Sturmian bounds for He₂H₈¹¹⁺ as an octagonal bipyramid

Nuclei 1–8 (charge 1) are at height z = 0, 2.6 from the z axis, at azimuths 0°, 45°, …, 315°; nucleus 9 (charge 2) is at (0,0,1.2); nucleus 10 (charge 2) is at (0,0,−1.2). They are held fixed. An electron in ℝ³, at distances r₁, …, r₁₀ from them, has H = −½Δ − 1/r₁ − … − 1/r₈ − 2/r₉ − 2/r₁₀ in atomic units. We enclose its ground energy E.

Bounds are rounded outwards (lower ones down, upper ones up), and the ratios Mv/v up for E's lower bound and down for its upper one. Gaps and percentages of −E come from the printed bounds.

The point group D₈h makes the sites within {1–8} and {9,10} equivalent. The table gives the distances Rᵢⱼ, the potential of the other charges Zⱼ, and ⟨H⟩ (rounded up) in each nucleus's own 1s orbital. Distances, overlaps and matrices are shown rounded, but used unrounded.
site | to 1–8 | to 9,10 | Σ Zⱼ/Rᵢⱼ | 1s energy
1 | 1.99 (×2), 3.68 (×2), 4.80 (×2), 5.2 | 2.86 (×2) | 3.55 | −3.97
9 | 2.86 (×8) | 2.4 | 3.63 | −5.62
Site 9 gives E ≤ −5.62, and merging all 12 units of charge gives E ≥ −72.

In the inner product of −½Δ + k²/2, k/rᵢ = Σₙ Pᵢₙ/n, where Pᵢₙ projects on the n² Sturmians of shell n about site i (hydrogen orbitals, all with exponent k). So H ≥ −k²/2 exactly when K = Σ ZᵢPᵢₙ/n is at most k (Birman–Schwinger). Past shell N, replacing 1/n by 1/(N+1) raises K and gives a lower bound on E, while replacing it by 0 gives an upper bound. As Σₙ Pᵢₙ = 1, either leaves a finite matrix.

For N = 1, K ≤ 6 + ½Σ ZᵢPᵢ₁, and that sum's nonzero eigenvalues are those of Mᵢⱼ = S(Rᵢⱼ)Zⱼ, with the overlap S(R) = (1+kR)e^(−kR). For a positive v, the top one lies between the least and greatest (Mv)ᵢ/vᵢ (Collatz–Wielandt). At k = 7.1, S(1.99) = 1.1×10⁻⁵ and the rest are under 0.0005. With v = 1 the greatest ratio is 2.001. So K ≤ 6 + 2.001/2 ≤ 7.1, and E ≥ −25.205.
For the upper bound, K ≥ Σ ZᵢPᵢ₁. At k = 2.05, S(1.99) = 0.086, S(2.4) = 0.043, S(2.86) = 0.019, S(3.68) = 0.0045, S(4.80) = 0.00057 and the rest are under 0.0005. With v = 1 on {9,10} alone the least ratio is 2.086. So K reaches 2.086 ≥ 2.05, and E ≤ −2.10125.

For N = 2, K ≤ 4 + Σ Zᵢ(2Pᵢ₁/3 + Pᵢ₂/6). The ground state is positive, hence symmetric, which leaves 6 functions: the 1s, the 2s and the 2p that points away from the centroid, each summed over equivalent sites and divided by the root of their number. With w = kR, overlaps along a bond are e^(−w) times −2w²/3 (1s, 2s), 1+w−2w²/3+w³/3 (2s, 2s), 2w(1+w)/3 (1s, facing 2p), w(1+w−w²)/3 (2s, facing 2p), 1+w−w³/3 (parallel 2pσ) and 1+w+w²/3 (2pπ). At k = 5.4, let G be the Gram matrix, and d be 5.4 − 4 divided by 2Zᵢ/3 or Zᵢ/6. Then G ≤ diag(d) proves K ≤ k.
G | 1s on 1–8 | 2s on 1–8 | 2p on 1–8 | 1s on 9,10 | 2s on 9,10 | 2p on 9,10 | d
1s on 1–8 | 1.001 | −0.003 | −0.001 | 1×10⁻⁵ | −0.0001 | −5×10⁻⁵ | 2.1
2s on 1–8 | −0.003 | 1.015 | 0.006 | −0.0001 | 0.001 | 0.0004 | 8.4
2p on 1–8 | −0.001 | 0.006 | 1.004 | −0.0001 | 0.001 | 0.0004 | 8.4
1s on 9,10 | 1×10⁻⁵ | −0.0001 | −0.0001 | 1.000 | −0.0003 | −0.0003 | 1.05
2s on 9,10 | −0.0001 | 0.001 | 0.001 | −0.0003 | 1.001 | 0.002 | 4.2
2p on 9,10 | −5×10⁻⁵ | 0.0004 | 0.0004 | −0.0003 | 0.002 | 1.002 | 4.2
diag(d) − G has the positive pivots 1.10, 7.38, 7.40, 0.0500, 3.20 and 3.20, so E ≥ −14.58.

More shells, with k tuned, give these bounds in interval arithmetic. Only functions invariant under D₈h are needed, as the ground state is positive.
N | functions | tail 12/(N+1) | lower | upper | gap/(−E) | time
1 | 2 | 6 | −24.6 | −2.1 | 387% | 10 ms
2 | 6 | 4 | −14.3 | −2.5 | 203% | 10 ms
3 | 13 | 3 | −10.2 | −3.3 | 119% | 10 ms
4 | 23 | 12/5 | −8.02 | −4.13 | 67% | 10 ms
6 | 55 | 12/7 | −6.30 | −5.33 | 17% | 20 ms
8 | 106 | 4/3 | −5.98 | −5.66 | 5.5% | 30 ms
12 | 291 | 12/13 | −5.868 | −5.778 | 1.5% | 0.1 s
16 | 616 | 12/17 | −5.846 | −5.804 | 0.72% | 0.6 s
20 | 1123 | 4/7 | −5.838 | −5.815 | 0.40% | 2.7 s
From N = 12 to 20 the gap falls like N^−2.7. The upper bound passes site 9's −5.62 by N = 8. An uncertified Ritz calculation in 484 Gaussians gives −5.828.

A cut only misprices the weight beyond it. Here, uncertified, are the N = 20 trial state's weights ⟨Pᵢₙ⟩ in percent, the Gaussians' ⟨1/rᵢ⟩ = −∂E/∂Zᵢ, and the same derivative of the N = 2 lower bound.
site | n=1 | 2 | 3 | 4 | 5 | 6 | 7 | 8 | n>8 | ⟨1/rᵢ⟩ | at N=2
1 | 0.1 | 0.4 | 2.5 | 9.5 | 22.2 | 28.1 | 16.5 | 5.6 | 15.1 | 0.364 | 1.78
9 | 32.5 | 15.4 | 10.5 | 12.3 | 12.6 | 7.5 | 2.9 | 1.9 | 4.4 | 1.13 | 3.56
So ⟨−½Δ⟩ ≈ −5.828 + 8×0.364 + 4×1.13 ≈ 1.6. Cutting only some sites from 16 shells to 2 drops the lower bound from −5.846 to −11.81 for {1–8} (103% of −E) and −6.564 for {9,10} (12%).

Changing the charge of {9,10}, at N = 16:
charge | E
0.5 | [−3.4405, −3.4364]
1 | [−4.0400, −4.0367]
1.5 | [−4.829, −4.816]
2 | [−5.846, −5.804]
2.5 | [−7.14, −7.02]
3 | [−8.71, −8.48]
E is concave in it, with slope −2⟨1/r₉⟩. So the chords from 2 to 1.5 and 2.5 prove 0.97 ≤ ⟨1/r₉⟩ ≤ 1.34.